Replacing the long-range repulsion in a C₁₁H₁₁ radical with one square by a short-range lower bound

The molecule is C₁₁H₁₁, with the SMILES [CH2]C(=CC=CC=C)C1=CC=C1. Its 11 carbons, numbered in that order, have one π orbital each, and the 11 bonds are 1–2–…–7, 8–9–10–11, 2–8 and 8–11. The Hamiltonian is H = −t Σ hᵢⱼ + U Σ nᵢ↑nᵢ↓ + Σ Vᵢⱼ(nᵢ − 1)(nⱼ − 1), where hᵢⱼ = Σσ (c†ᵢσ cⱼσ + h.c.) hops along a bond. Here t = 2.4 eV and U = 8 eV. The geometry is idealized as flat, with bonds of 1.4 Å, regular rings, radial bonds from the rings and 120° angles in the chains; 8–2–3–4, 1–2–8–9, 2–3–4–5, 3–4–5–6 and 4–5–6–7 are trans. The last sum has each pair of atoms once. At r Å apart, Vᵢⱼ is the screened form U/(2√(1 + 0.6117r²)) rounded to 0.01 eV, which at the shortest distances gives 2.70 eV at 1.40 Å, 2.17 eV at 1.98 Å and 1.87 eV at 2.42 Å.

E₀ is the lowest energy of this finite Pariser–Parr–Pople model with 11 π electrons. How much of the repulsion can a short-range model keep, while staying below it as an operator?

Bounds are rounded outwards (lower ones down, upper ones up), and the uniform repulsion W is rounded down. Errors come from the printed numbers.

Up to one-body terms the repulsion is ½Σᵢⱼ Vᵢⱼnᵢnⱼ, with Vᵢᵢ = U. Some of its rows are:
atom 1: 8.00, 2.70, 1.87, 1.66, 1.16, 0.98, 0.78, 1.87, 1.28, 1.15, 1.53
atom 2: 2.70, 8.00, 2.70, 1.87, 1.31, 1.02, 0.82, 2.70, 1.77, 1.42, 1.77
atom 3: 1.87, 2.70, 8.00, 2.70, 1.87, 1.31, 1.02, 1.87, 1.53, 1.15, 1.28
atom 4: 1.66, 1.87, 2.70, 8.00, 2.70, 1.87, 1.31, 1.31, 1.09, 0.89, 0.99
atom 5: 1.16, 1.31, 1.87, 2.70, 8.00, 2.70, 1.87, 1.02, 0.92, 0.76, 0.81
atom 6: 0.98, 1.02, 1.31, 1.87, 2.70, 8.00, 2.70, 0.82, 0.75, 0.63, 0.68

Put xᵢ = nᵢ − 1, so that Σxᵢ = 0; all eigenvalues below are on such neutral vectors. If V − W is positive semidefinite on them, dropping ½x·(V − W)x can only lower the energy. This is Onsager's argument, and it leaves the repulsion W and a one-body potential. The simpler model's ground state, tried in the full H, also gives an upper bound. A uniform on-site W can be as large as V's least eigenvalue, 4.615 eV, whose charge pattern is (0.20, −0.53, 0.28, −0.14, 0.04, 0.0002, −0.01, 0.56, −0.32, 0.24, −0.32). With W = 4.61 eV, the dropped term's mean in H's numerical ground state is spread over V's eigenvectors as follows.

eigenvalue v | ⟨x²⟩ along it | ½(v − 4.61)⟨x²⟩
4.615 | 0.4795 | 0.001
4.839 | 0.4896 | 0.056
4.930 | 0.4586 | 0.073
5.150 | 0.4197 | 0.113
5.631 | 0.3010 | 0.154
5.700 | 0.2687 | 0.146
6.030 | 0.2796 | 0.199
6.912 | 0.1579 | 0.182
8.779 | 0.0907 | 0.189
12.043 | 0.0313 | 0.116

A small semidefinite program then chooses, for each of three ranges, a W that is positive semidefinite on neutral vectors and makes that mean nearly least, and V − W ⪰ 0 is checked exactly after rounding. The table has each entry where some W isn't 0.

atom or pair | V | W on-site | W up to one bond | W up to two bonds
1 | 8.00 | 5.89 | 6.21 | 6.27
2 | 8.00 | 3.85 | 5.77 | 6.00
3 | 8.00 | 5.18 | 5.12 | 5.79
4 | 8.00 | 4.45 | 5.13 | 5.53
5 | 8.00 | 5.19 | 5.58 | 6.66
6 | 8.00 | 4.49 | 5.36 | 6.84
7 | 8.00 | 5.80 | 5.82 | 7.22
8 | 8.00 | 4.84 | 4.72 | 6.26
9 | 8.00 | 4.34 | 5.85 | 5.93
10 | 8.00 | 5.18 | 6.53 | 6.49
11 | 8.00 | 4.30 | 5.34 | 5.93
1–2 | 2.70 | 0 | 0.81 | 0.95
2–3 | 2.70 | 0 | 0.43 | 0.81
2–8 | 2.70 | 0 | 0.40 | 0.94
3–4 | 2.70 | 0 | 0.14 | 0.56
4–5 | 2.70 | 0 | 0.39 | 0.89
5–6 | 2.70 | 0 | 0.38 | 1.53
6–7 | 2.70 | 0 | 0.46 | 1.77
8–9 | 2.70 | 0 | 0.12 | 0.92
8–11 | 2.70 | 0 | −0.10 | 0.90
9–10 | 2.70 | 0 | 1.02 | 1.01
10–11 | 2.70 | 0 | 0.72 | 1.01
1–3 | 1.87 | 0 | 0 | 0.26
1–8 | 1.87 | 0 | 0 | 0.36
2–4 | 1.87 | 0 | 0 | 0.12
2–9 | 1.77 | 0 | 0 | 0.10
2–11 | 1.77 | 0 | 0 | 0.06
3–5 | 1.87 | 0 | 0 | 0.29
3–8 | 1.87 | 0 | 0 | 0.31
4–6 | 1.87 | 0 | 0 | 0.26
5–7 | 1.87 | 0 | 0 | 0.94
8–10 | 2.17 | 0 | 0 | 0.64
9–11 | 2.17 | 0 | 0 | 0.33

Each interacting model's energy is certified by Barta's inequality in Lieb's cone of spin-reflection-positive states, in about 0.8 s. The best determinant found gives −17.913 eV, which is 1.511 eV above the last row's upper bound. Errors are measured from that bound, as shares of this correlation energy.

W | largest eigenvalue of V − W | dropped term's mean in H's state | Σ⟨nᵢ↑nᵢ↓⟩ in the simpler model | E₀ ≥ | E₀ ≤ | lower bound's error
none (Hartree) | 12.04 | 8.091 | degenerate | −30.176 | – | 712%
uniform on-site | 7.43 | 1.229 | 1.65 | −20.756 | −19.308 | 88%
on-site | 7.22 | 0.929 | 1.60 | −20.429 | −19.338 | 67%
up to one bond | 5.80 | 0.421 | 1.54 | −19.869 | −19.398 | 29%
up to two bonds | 3.10 | 0.208 | 1.51 | −19.638 | −19.419 | 14%
all of V | 0.00 | 0.000 | 1.49 | −19.425 | −19.424 | –

Cutting V off in the fluctuations x, while keeping the one-body potential, isn't safe. Taking U alone or U and the bonds' Vᵢⱼ as W leaves least eigenvalues of −3.39 and −3.69 eV in V − W, and gives energies of about −16.060 and −19.192 eV, both above E₀.